Three lower bounds compared for a well with exponential walls

(a) A particle on the line has H = −d²/dx² + V with V = (1/5)e^(−3x) + (1/4)e^(2x) (ħ²/2m = 1). E₀ is its lowest energy. Bound E₀ by a solvable potential, by a factorization and by Temple's inequality.
(b) As in (a), with V = (1/2)e^(−3x) + (1/4)e^(2x).

Bounds are rounded outwards (lower ones down, upper ones up), and energy variances are rounded up. Gaps, percentages and ratios of misses come from the rounded numbers as printed.

(a) Put y = e^(−x) > 0, so that y′ = −y and V = y³/5 + 1/(4y²).

The Morse potential V₀ = 36y²/25 − 18y/5 has levels eₙ = −(1 − n)² for n < 1, and a continuum from 0. Since
  y²(V − V₀ − 59/25) = y⁵/5 − 36y⁴/25 + 18y³/5 − 59y²/25 + 1/4 = y(y − 2/3)²[(1/5)(y − 44/15)² + 254/1125] + (511/675)(y − 4/7)² + 53/18900 ≥ 0
min–max gives E₀ ≥ −1 + 59/25 = 34/25.

For real W(x), integrating ‖ψ′ + Wψ‖² by parts gives H = A†A + U, with A = d/dx + W and U = V + W′ − W². As A†A ≥ 0, E₀ ≥ inf U, and a number lies under U if the difference can be written with no negative term. With W = ky + b + a/y, U = y³/5 − k²y² − (2bk + k)y − 2ak − b² + (a − 2ab)/y + (1/4 − a²)/y², and inf U is largest near a = 0.500, b = 0.288 and k = −0.974. For W = −24y/25 + 7/25 + 1/(2y),
  W′ = 24y/25 + 1/(2y) and W² = 576y²/625 − 336y/625 − 551/625 + 7/(25y) + 1/(4y²)
  U = y³/5 − 576y²/625 + 936y/625 + 551/625 + 11/(50y)
  y(U − 694/375) = y⁴/5 − 576y³/625 + 936y²/625 − 1817y/1875 + 11/50 = (y − 3/5)²[(1/5)(y − 213/125)² + 2106/78125] + 259y/46875 + 193/156250 ≥ 0
so E₀ ≥ 694/375 > 1.85.

Let E₁ be the next level. The Morse potential V₀ = 9y²/4 − 15y/2 has levels eₙ = −(2 − n)² for n < 2, and a continuum from 0. Since
  y²(V − V₀ − 4) = y⁵/5 − 9y⁴/4 + 15y³/2 − 4y² + 1/4 = y(y − 1/2)²[(1/5)(y − 41/8)² + 47/320] + (153/80)(y − 6/17)² + 1/85 ≥ 0
min–max gives E₁ ≥ −1 + 4 = 3. If E₁ ≥ ρ, then (H − E₀)(H − ρ) ≥ 0, so a state of mean energy η < ρ and variance σ² gives Temple's bounds η − σ²/(ρ − η) ≤ E₀ ≤ η.

For ψ = φ = y^(5/2) e^(−2y), (H + 25/4)ψ = (y³/5 − 4y² + 12y + 1/(4y²))φ. Averaging over the normalized φ², ⟨yⁿ⁺¹⟩/⟨yⁿ⟩ = (n + 5)/4, so ⟨1/y⁴⟩ = 32/3, ⟨1/y²⟩ = 4/3, ⟨1/y⟩ = 1, ⟨y⟩ = 5/4, ⟨y²⟩ = 15/8, ⟨y³⟩ = 105/32, ⟨y⁴⟩ = 105/16, ⟨y⁵⟩ = 945/64 and ⟨y⁶⟩ = 4725/128. Then
  (ψ, (H + 25/4)ψ) = ⟨y³/5 − 4y² + 12y + 1/(4y²)⟩ = 21/32 − 15/2 + 15 + 1/3 = 815/96
  ‖(H + 25/4)ψ‖² = ⟨y⁶/25 − 8y⁵/5 + 104y⁴/5 − 96y³ + 144y² + y/10 − 2 + 6/y + 1/(16y⁴)⟩ = 189/128 − 189/8 + 273/2 − 315 + 270 + 1/8 − 2 + 6 + 2/3 = 28471/384
so η = −25/4 + 815/96 = 215/96 and σ² = 28471/384 − (815/96)² < 2.08. Thus E₀ ≥ 215/96 − 2.08/(3 − 215/96) > −0.50.

So 1.85 ≤ E₀ ≤ 2.24, a gap of 27% of the zero-point energy (1.46). Numerically (uncertified) E₀ ≈ 1.905. On the same scale the lower bounds 1.36, 1.85 and −0.50 miss it by 37%, 3.8% and 165%, and the upper by 23%. Here the factorization comes 0.545/0.055 ≈ 9.9 times closer than the solvable potential.

(b) Put y = e^(−x) > 0, so that y′ = −y and V = y³/2 + 1/(4y²).

The Morse potential V₀ = 49y²/16 − 49y/8 has levels eₙ = −(5/4 − n)² for n < 5/4, and a continuum from 0. Since
  y²(V − V₀ − 10/3) = y⁵/2 − 49y⁴/16 + 49y³/8 − 10y²/3 + 1/4 = y(y − 1/2)²[(1/2)(y − 41/16)² + 79/512] + (143/192)(y − 15/26)² + 7/3328 ≥ 0
min–max gives E₀ ≥ −25/16 + 10/3 = 85/48.

With W = ky + b + a/y, U = y³/2 − k²y² − (2bk + k)y − 2ak − b² + (a − 2ab)/y + (1/4 − a²)/y², and inf U is largest near a = 0.500, b = 0.320 and k = −1.34. For W = −27y/20 + 33/100 + 1/(2y),
  W′ = 27y/20 + 1/(2y) and W² = 729y²/400 − 891y/1000 − 12411/10000 + 33/(100y) + 1/(4y²)
  U = y³/2 − 729y²/400 + 2241y/1000 + 12411/10000 + 17/(100y)
  y(U − 459/200) = y⁴/2 − 729y³/400 + 2241y²/1000 − 10539y/10000 + 17/100 = (y − 2/5)²[(1/2)(y − 569/400)² + 2019/320000] + (79/16000)(y − 6/5)² ≥ 0
so E₀ ≥ 459/200 = 2.295.

The Morse potential V₀ = 4y² − 10y has levels eₙ = −(2 − n)² for n < 2, and a continuum from 0. Since
  y²(V − V₀ − 24/5) = y⁵/2 − 4y⁴ + 10y³ − 24y²/5 + 1/4 = (y − 2/5)²[(1/2)y(y − 18/5)² + 14y/25 + 176/125] + 309/12500 ≥ 0
min–max gives E₁ ≥ −1 + 24/5 = 19/5.

For ψ = φ = y^(5/2) e^(−3y), (H + 25/4)ψ = (y³/2 − 9y² + 18y + 1/(4y²))φ. Averaging over the normalized φ², ⟨yⁿ⁺¹⟩/⟨yⁿ⟩ = (n + 5)/6, so ⟨1/y⁴⟩ = 54, ⟨1/y²⟩ = 3, ⟨1/y⟩ = 3/2, ⟨y⟩ = 5/6, ⟨y²⟩ = 5/6, ⟨y³⟩ = 35/36, ⟨y⁴⟩ = 35/27, ⟨y⁵⟩ = 35/18 and ⟨y⁶⟩ = 175/54. Then
  (ψ, (H + 25/4)ψ) = ⟨y³/2 − 9y² + 18y + 1/(4y²)⟩ = 35/72 − 15/2 + 15 + 3/4 = 629/72
  ‖(H + 25/4)ψ‖² = ⟨y⁶/4 − 9y⁵ + 99y⁴ − 324y³ + 324y² + y/4 − 9/2 + 9/y + 1/(16y⁴)⟩ = 175/216 − 35/2 + 385/3 − 315 + 270 + 5/24 − 9/2 + 27/2 + 27/8 = 17113/216
so η = −25/4 + 629/72 = 179/72 and σ² = 17113/216 − (629/72)² < 2.91. Thus E₀ ≥ 179/72 − 2.91/(19/5 − 179/72) > 0.271.

So 2.295 ≤ E₀ ≤ 2.487, a gap of 11% of the zero-point energy (1.70). Numerically (uncertified) E₀ ≈ 2.3436. On the same scale the lower bounds 1.770, 2.295 and 0.271 miss it by 34%, 2.9% and 122%, and the upper by 8.4%. Here the factorization comes 0.5736/0.0486 ≈ 12 times closer than the solvable potential.